Driven two-photon Jaynes–Cummings model with a Kerr term: lowest level of a sector

A doublet (σz = ±1, σ₊ = σ₋† = |↑⟩⟨↓|) couples to an untruncated oscillator a. In units of a's quantum,
H = a†a + 2.5σz + 0.02a†²a² + 0.6(a²σ₊ + a†²σ₋) + 0.25(σ₊ + σ₋).
Enclose the lowest energy E among the states that H connects to |0,↓⟩ (no quanta).

Bounds are rounded outwards (lower ones down, upper ones up). Gaps, misses and percentage errors come from the printed numbers.

a²σ₊ annihilates |0,↓⟩, and σ₊ and a†²σ₋ alternately generate |0,↓⟩, |0,↑⟩, |2,↓⟩, |2,↑⟩, |4,↓⟩, …. In this chain d(n) = ⟨n|H|n⟩ and β(n) = ⟨n−1|H|n⟩², counting sites from 0.
|2j,↓⟩: d(2j) = 2j − 2.5 + 0.02(2j)(2j−1) = 0.08j² + 1.96j − 2.5, β(2j) = 0.36(2j)(2j−1).
|2j,↑⟩: d(2j+1) = 2j + 2.5 + 0.02(2j)(2j−1) = 0.08j² + 1.96j + 2.5, β(2j+1) = 0.0625.
Thus d = −2.5, 2.5, −0.46, 4.54, 1.74, 6.74, 4.1, 9.1, … and β = 0, 0.0625, 0.72, 0.0625, 4.32, 0.0625, 10.8, 0.0625, ….

For any weight q > 0, a link can lower the energy by at most qψ(n)² + (β/q)ψ(n−1)², by a completed square. So H ≥ diag R, with R(n) = d(n) − q(n) − β(n+1)/q(n+1) and q(0) = 0. The weights q(2j) = 2j and q(2j+1) = 2.5 give
R(2j) = 0.08j² + 1.96j − 2.5 − 2j − 0.025 = 0.08j² − 0.04j − 2.525,
R(2j+1) = 0.08j² + 1.96j + 2.5 − 2.5 − 0.36(2j+1) = 0.08j² + 1.24j − 0.36.
So R = −2.525, −0.36, −2.485, 0.96, −2.285, … and E ≥ R(0) = −2.525.

Now keep sites 0 to 3 exact. For the tail, q(2j) = 2j and q(2j+1) = 5 give
R(2j) = 0.08j² + 1.96j − 2.5 − 2j − 0.0125 = 0.08j² − 0.04j − 2.5125,
R(2j+1) = 0.08j² + 1.96j + 2.5 − 5 − 0.36(2j+1) = 0.08j² + 1.24j − 2.86.
Beyond site 3, R(n) ≥ R(4) = −2.2725 ≥ x = −2.5136, so there the pivots of H − x, eliminated inwards by p(n) = d(n) − x − β(n+1)/p(n+1), are at least q(n). From q(4) = 4, rounding down:
p(3): 7.0536 − 4.32/4 → 5.9736
p(2): 2.0536 − 0.0625/5.9736 → 2.0431
p(1): 5.0136 − 0.72/2.0431 → 4.6611
p(0): 0.0136 − 0.0625/4.6611 → 0.0001
All are positive, so E ≥ −2.5136. The state ψ = (100, −5, 2) has Σψ² = 10029 and Σdψ² = −25000 + 62.5 − 1.84 = −24939.34, and the links subtract 2(500√0.0625 + 10√0.72) ≥ 266.9, so ⟨H⟩ ≤ (−24939.34 − 266.9)/10029 ≤ −2.5133.

The coupling lowers the level by S = d(0) − E ≈ 0.0134. Each row is a separate certificate, whose pivots keep more digits than the worked ones.
last site kept | lower (pivots) | upper (chain cut there) | gap/S | time
1 | −2.51344 | −2.51246 | 0.073 | 4 ms
2 | −2.5134103 | −2.5134040 | 4.7e-4 | 4 ms
3 | −2.51340921 | −2.51340841 | 6.0e-5 | 4 ms
4 | −2.5134091532 | −2.5134091506 | 1.9e-7 | 4 ms

The bound −2.525 misses by 86% of S, of which 54% is ⟨R⟩ − R(0) and 46% the dropped squares. Uncertified, ⟨a†a⟩ ≈ 9.92e-4 and ⟨σz⟩ ≈ −0.994.

Second-order perturbation theory about site 0 gives −2.5 − 0.0625/5 ≈ −2.512500, which is too high by 6.8% of S. Fourth order adds (0.0625/5²)(0.0625/5 − 0.72/2.04) ≈ −0.000851, and the sum, −2.513351, is too high by 0.43% of S.

With the couplings scaled by λ, new round weights, and the miss and S taken from each row's upper bound:
λ | bound from the least R | E | its miss/S
0.25 | −2.503125 | [−2.500785, −2.500784] | 299%
0.5 | −2.50625 | [−2.50318, −2.50317] | 97%
1.5 | −2.5563 | [−2.5332, −2.5331] | 70%
2 | −2.7500 | [−2.5686, −2.5685] | 265%
3 | −11.09 | [−9.87, −9.86] | 17%